Ground-state bootstrap of two coupled Kerr oscillators

Bosonic modes a and b have, with no cut-off on the number of quanta,
  H = a†²a² − 4a†a + b†²b² − 4b†b − 2(a†b† + ab).
Bound its lowest eigenvalue E₀ on both sides.

Bounds, including derived ones, are rounded outwards (lower ones down, upper ones up). Widths and growth factors come from the printed numbers.

H conserves a†a − b†b. Means are taken in a ground state, averaged over all phase rotations that fix H, (a, b) → (b, a) and complex conjugation, so they are real. The equations of motion are
  [a, H] = 2a†a² − 4a − 2b†
  [b, H] = 2b†b² − 2a† − 4b
Stationarity, ⟨[O, H]⟩ = 0, gives
  O = ab: 2⟨a†a²b⟩ + 2⟨b†ab²⟩ − 2⟨a†a⟩ − 8⟨ab⟩ − 2⟨b†b⟩ − 2 = 0
No operator lowers the ground energy, so ⟨O†[H, O]⟩ ≥ 0:
  O = a: −2⟨a†²a²⟩ + 4⟨a†a⟩ + 2⟨ab⟩ ≥ 0
  O = a†: 2⟨a†²a²⟩ − 2⟨ab⟩ − 4 ≥ 0
  O = a†a: 2⟨ab⟩ ≥ 0
  O = a†b: 2⟨a†²b†a²b⟩ − 2⟨a†b†²ab²⟩ + 2⟨a†a²b⟩ + 4⟨a†b†ab⟩ − 2⟨b†ab²⟩ − 2⟨b†²b²⟩ + 4⟨ab⟩ ≥ 0

For a short certificate, H equals −23 + Σ v†Gv, where the positive pivots of G's Gaussian elimination show that it is a sum of squares:
  v = (ab, b†b, a†a, a†b†, 1), G = [0.278, 0.28169, 0.2427, −0.08137, −2.438; 0.28169, 0.8559, −0.287685, −0.09289, −2.576635; 0.2427, −0.287685, 0.95211, −0.134, −2.59537; −0.08137, −0.09289, −0.134, 0.04707, 0.88229; −2.438, −2.576635, −2.59537, 0.88229, 22.85715], pivots ≈ 0.28, 0.57, 0.24, 0.0011, 0.11
    v†Gv = 0.95211a†²a² + 0.1087(a†²b†a + a†a²b) − 0.08137(a†²b†² + a²b²) − 0.2503a†b†ab + 0.1888(a†b†²b + b†ab²) + 0.8559b†²b² − 4.19156a†a − 1.7826(a†b† + ab) − 4.2503b†b + 22.90422
  v = (b², a†b, a†²), G = [0.1441, −0.1888, 0.08137; −0.1888, 0.2503, −0.1087; 0.08137, −0.1087, 0.04789], pivots ≈ 0.14, 0.0029, 4.5×10⁻⁴
    v†Gv = 0.04789a†²a² − 0.1087(a†²b†a + a†a²b) + 0.08137(a†²b†² + a²b²) + 0.2503a†b†ab − 0.1888(a†b†²b + b†ab²) + 0.1441b†²b² + 0.19156a†a − 0.2174(a†b† + ab) + 0.2503b†b + 0.09578
So E₀ ≥ −23.

By themselves, squares O†O with O above degree 2 add nothing, since their leading terms can't cancel. They count in the rows that impose both ⟨O†O⟩ ≥ 0 and ⟨O†[H, O]⟩ ≥ 0. The table has the least and greatest ⟨H⟩ that the constraints allow, for all O up to a degree, from exactly checked semidefinite duals. The width between them is relative to 4.72, the best upper bound's gain over the best coherent state, whose energy is about −18.

constraints | free moments | lower | upper | width | seconds
squares only | 6 | −22.86 | none | — | 0.03
both, degree 2 | 8 | −22.85 | −9.71 | 2.8 | 0.07
both, degree 3 | 13 | −22.750 | −20.58 | 0.46 | 0.1
both, degree 4 | 19 | −22.72205 | −22.42 | 0.064 | 0.3
both, degree 5 | 26 | −22.72185455 | −22.56 | 0.034 | 0.8
both, degree 6 | 34 | −22.72185455 | −22.72185453 | 4.2×10⁻⁹ | 3

A trial state with 30 oscillator states a mode gives E₀ ≤ −22.72185454. With constraints left out at degree 5, and a looser tolerance that alone can cost up to 5×10⁻⁸, each bound's distance from the opposite end of the best interval, [−22.72185455, −22.72185454], grows by the factor in brackets:

restriction | lower | upper
O above degree 2 only annihilates | −22.781 (×5.9×10⁶) | −13.33 (×58)
O above degree 2 has at most one creation operator | −22.7297 (×7.8×10⁵) | −19.33 (×21)
no O above degree 2 mixes modes | −22.7309 (×9.0×10⁵) | −16.67 (×37)
⟨O†[H, O]⟩ ≥ 0 only to degree 4, stationarity kept | −22.72185458 (×4.0) | −22.54 (×1.1)
⟨O†O⟩ only to degree 4 | −22.72185463 (×9.0) | −22.56 (×1.0)

With ⟨H⟩ at most the trial state's energy, the constraints bound other means, beside uncertified values.

mean of | certified at degree 5 | an optimum with squares only
a†a | [3.36881, 3.36882] | 3.38
a†²a² | [8.90005, 8.90006] | 8.85
a†b† + ab | [6.78572, 6.78573] | 6.77
a†b†ab | [12.26887, 12.26888] | 12.23

The best coherent state, rounded to a = 1.7 and b = 1.7, gives E₀ ≤ −17.975. On the Fock states |2, 2⟩, |3, 3⟩, |4, 4⟩, |5, 5⟩, |6, 6⟩,
  H = [−12, −6, 0, 0, 0; −6, −12, −8, 0, 0; 0, −8, −8, −10, 0; 0, 0, −10, 0, −12; 0, 0, 0, −12, 12],
and the vector (0.57, 1, 0.88, 0.48, 0.17) gives E₀ ≤ −22.50. The ratio ⟨a†²a²⟩/⟨a†a⟩² is in [0.7842, 0.7843], so the number distribution is narrower than Poisson's. The covariance of a†a and b†b is positive, in [0.91992, 0.92000].